Contact wells on a line

(a) A particle on the line has H = −d²/dx² − Σgᵢδ(x − xᵢ) (ħ²/2m = 1), with g = (1, 3, 1, 1, 3/2) at the points 0, 1, 2, 3, 4. Enclose the lowest energy E₀.
(b) As in (a), with g = (1, 3, 3, 1, 3/2).

Bounds are rounded outwards (lower ones down, upper ones up). Gaps and percentages come from the rounded numbers as printed.

(a) At fixed values v on the wells, the least ∫(ψ′² + κ²ψ²) is κv·Mv. A stretch of length L adds coth κL to M's diagonal at both ends and −1/sinh κL between them, and a half-line adds 1. So E₀ ≥ −κ² exactly when κM − diag g ≥ 0, and as no off-diagonal entry is positive it is enough that κ(Mv)ᵢ ≥ gᵢvᵢ for one positive v. Rational e^κ makes M rational.

κ = ln 8 gives (coth, 1/sinh) = (65/63, 16/63) for L = 1. With v = (1, 1, 1, 1, 1),
  (16/9) ln 8 ≥ 1, as (Mv)₁ = 128/63 − 16/63 = 16/9
  (14/9) ln 8 ≥ 3, as (Mv)₂ = −16/63 + 130/63 − 16/63 = 14/9
  (14/9) ln 8 ≥ 1, as (Mv)₃ = −16/63 + 130/63 − 16/63 = 14/9
  (14/9) ln 8 ≥ 1, as (Mv)₄ = −16/63 + 130/63 − 16/63 = 14/9
  (16/9) ln 8 ≥ 3/2, as (Mv)₅ = −16/63 + 128/63 = 16/9
so E₀ ≥ −ln²8 > −4.33.

κ = ln 5 gives (coth, 1/sinh) = (13/12, 5/12) for L = 1. With v = (2, 6, 2, 1, 1),
  (5/3) ln 5 ≥ 2, as (Mv)₁ = 25/6 − 5/2 = 5/3
  (34/3) ln 5 ≥ 18, as (Mv)₂ = −5/6 + 13 − 5/6 = 34/3
  (17/12) ln 5 ≥ 2, as (Mv)₃ = −5/2 + 13/3 − 5/12 = 17/12
  (11/12) ln 5 ≥ 1, as (Mv)₄ = −5/6 + 13/6 − 5/12 = 11/12
  (5/3) ln 5 ≥ 3/2, as (Mv)₅ = −5/12 + 25/12 = 5/3
so E₀ ≥ −ln²5 > −2.60.

κ = ln(9/2) gives (coth, 1/sinh) = (85/77, 36/77) for L = 1. Then v = (1, 3, 1, 0, 0) has Mv = (54/77, 438/77, 62/77, −36/77, 0), and κv·Mv = (54/77 + 1314/77 + 62/77) ln(9/2) < 1 + 27 + 1 = Σgv². So E₀ ≤ −ln²(9/2) < −2.26.

So −2.60 ≤ E₀ ≤ −2.26, a gap of 14% of |E₀|. Numerically (uncertified) E₀ ≈ −2.453. On the same scale the lower bounds −4.33 and −2.60 miss it by 77% and 6.0%, and the upper by 7.9%.

(b) κ = ln 8 gives (coth, 1/sinh) = (65/63, 16/63) for L = 1. With v = (1, 1, 1, 1, 1),
  (16/9) ln 8 ≥ 1, as (Mv)₁ = 128/63 − 16/63 = 16/9
  (14/9) ln 8 ≥ 3, as (Mv)₂ = −16/63 + 130/63 − 16/63 = 14/9
  (14/9) ln 8 ≥ 3, as (Mv)₃ = −16/63 + 130/63 − 16/63 = 14/9
  (14/9) ln 8 ≥ 1, as (Mv)₄ = −16/63 + 130/63 − 16/63 = 14/9
  (16/9) ln 8 ≥ 3/2, as (Mv)₅ = −16/63 + 128/63 = 16/9
so E₀ ≥ −ln²8 > −4.325.

κ = ln 6 gives (coth, 1/sinh) = (37/35, 12/35) for L = 1. With v = (2, 8, 8, 2, 1),
  (48/35) ln 6 ≥ 2, as (Mv)₁ = 144/35 − 96/35 = 48/35
  (472/35) ln 6 ≥ 24, as (Mv)₂ = −24/35 + 592/35 − 96/35 = 472/35
  (472/35) ln 6 ≥ 24, as (Mv)₃ = −96/35 + 592/35 − 24/35 = 472/35
  (8/7) ln 6 ≥ 2, as (Mv)₄ = −96/35 + 148/35 − 12/35 = 8/7
  (48/35) ln 6 ≥ 3/2, as (Mv)₅ = −24/35 + 72/35 = 48/35
so E₀ ≥ −ln²6 > −3.211.

κ = ln(11/2) gives (coth, 1/sinh) = (125/117, 44/117) for L = 1. Then v = (1, 3, 3, 1, 0) has Mv = (110/117, 574/117, 574/117, 118/117, −44/117), and κv·Mv = (110/117 + 574/39 + 574/39 + 118/117) ln(11/2) < 1 + 27 + 27 + 1 = Σgv². So E₀ ≤ −ln²(11/2) < −2.906.

So −3.211 ≤ E₀ ≤ −2.906, a gap of 9.7% of |E₀|. Numerically (uncertified) E₀ ≈ −3.1602. On the same scale the lower bounds −4.325 and −3.211 miss it by 37% and 1.6%, and the upper by 8.0%.